Proving the ground-state spin of a seven-site cluster with 12 bonds as a hopping varies

The seven sites have one orbital each, and the 12 bonds are 1–2–…–7, 1–4, 1–6, 2–6, 3–5, 3–7 and 4–7. The Hamiltonian is H = −t Σ hᵢⱼ + U Σ nᵢ↑nᵢ↓, where hᵢⱼ = Σσ (c†ᵢσ cⱼσ + h.c.) hops along a bond. Here t = −1 and U = 4, so energies are in units of |t|.

Let H(λ) be this Hamiltonian with the hopping on 1–6 and 2–6 multiplied by λ. E(S) is the finite model's lowest energy with six electrons and total spin S. Which spin is lowest at each point of 0.2 ≤ λ ≤ 2.4?

Lower bounds are rounded down, intervals where the spin is proved are rounded inwards, and those that contain a crossing outwards. Percentages come from the printed intervals.

Values on a grid prove nothing in between, but each E is a minimum of functions linear in λ, and so is concave. It therefore lies above the chord through any two lower bounds, between their points, and below the straight line ⟨H(λ)⟩ of any one trial state, whose slope is that state's hopping energy on the scaled bonds per unit λ. The lower bounds below come from verified Cholesky factorizations (the numbers of multiplets are 490 for S = 0 and 588 for S = 1; 1.3 s in all), and the lines from the lowest state at each point, rounded upwards.

λ | E(0) ≥ | line above E(0) | E(1) ≥ | line above E(1) | other spins ≥
0.2 | −5.4797 | −5.5114 + 0.1593λ | −5.3730 | −5.2865 − 0.432λ | −4.3287
0.4 | −5.4742 | −5.2176 − 0.6413λ | −5.4752 | −5.2398 − 0.5884λ | −4.3328
0.5 | −5.5420 | −5.1849 − 0.714λ | −5.5378 | −5.2064 − 0.6625λ | −4.3590
0.62 | −5.6327 | −5.1379 − 0.798λ | −5.6225 | −5.1585 − 0.7482λ | −4.4123
0.8 | −5.7873 | −5.0527 − 0.9181λ | −5.7683 | −5.0717 − 0.8705λ | −4.6483
0.95 | −5.9322 | −4.9695 − 1.0133λ | −5.9124 | −4.3024 − 1.6946λ | −4.9074
1 | −5.9837 | −4.9395 − 1.044λ | −5.9983 | −4.2604 − 1.7377λ | −4.9965
1.5 | −6.8702 | −3.2712 − 2.3992λ | −6.9525 | −3.8643 − 2.0587λ | −5.9559
1.8 | −7.6077 | −3.0905 − 2.5095λ | −7.5933 | −3.6174 − 2.2087λ | −6.5864
2.4 | −9.1550 | −2.8359 − 2.6328λ | −8.9902 | −3.1566 − 2.4306λ | −7.9519

The lines above E(0) from λ = 1.8 and 2.4 meet at λ ≈ 2.06488, at a height of −8.2723. The nearest rival chord, under E(1), is at −8.2100 there and clears both ends too, so S = 0 on that whole interval. Between λ = 0.2 and 0.4, the chord under E(1) minus the line −5.5114 + 0.1593λ above E(0) goes from 0.10654 to −0.02752, which gives S = 0 from 0.2 up to 0.358. Between λ = 1 and 0.95, the chord under E(0) minus the line −4.2604 − 1.7377λ above E(1) goes from 0.0144 to −0.020985, which gives S = 1 from 1 down to 0.980. The points were chosen one at a time, each near the middle of a long stretch that was still open. Using every interval's chords and the lines from its two ends, they decide this much:

point added | proved | share of the range left open
0.2 and 2.4 | S = 0 on (0.2, 0.25) and (2.24, 2.4) | 90%
1 | S = 0 on (0.2, 0.31) and (2.07, 2.4); S = 1 on (0.99, 1.02) | 79%
1.5 | S = 0 on (0.2, 0.31) and (1.96, 2.4); S = 1 on (0.99, 1.67) | 44%
0.5 | S = 0 on (0.2, 0.35), (0.48, 0.51) and (1.96, 2.4); S = 1 on (0.99, 1.67) | 41%
0.8 | S = 0 on (0.2, 0.35), (0.48, 0.57), (0.68, 0.88) and (1.96, 2.4); S = 1 on (0.99, 1.67) | 29%
1.8 | S = 0 on (0.2, 0.35), (0.48, 0.57), (0.68, 0.88) and (1.77, 2.4); S = 1 on (0.99, 1.74) | 17%
0.4 | S = 0 on (0.2, 0.35), (0.46, 0.57), (0.68, 0.88) and (1.77, 2.4); S = 1 on (0.4, 0.41) and (0.99, 1.74) | 16%
0.95 | S = 0 on (0.2, 0.358), (0.454, 0.575), (0.674, 0.978) and (1.762, 2.4); S = 1 on (0.399, 0.41) and (0.98, 1.741) | 9.4%
0.62 | S = 0 on (0.2, 0.358), (0.454, 0.978) and (1.762, 2.4); S = 1 on (0.399, 0.41) and (0.98, 1.741) | 4.9%

The singlet and the triplet cross somewhere in 0.358 ≤ λ ≤ 0.399. The triplet and the singlet cross somewhere in 0.410 ≤ λ ≤ 0.454. At λ = 0.4 their lines' slopes are −0.5884 and −0.6413, so raising λ favours the singlet. The singlet and the triplet cross somewhere in 0.978 ≤ λ ≤ 0.980. At λ = 1 their lines' slopes are −1.044 and −1.7377, so raising λ favours the triplet. The triplet and the singlet cross somewhere in 1.741 ≤ λ ≤ 1.762. At λ = 1.8 their lines' slopes are −2.2087 and −2.5095, so raising λ favours the singlet.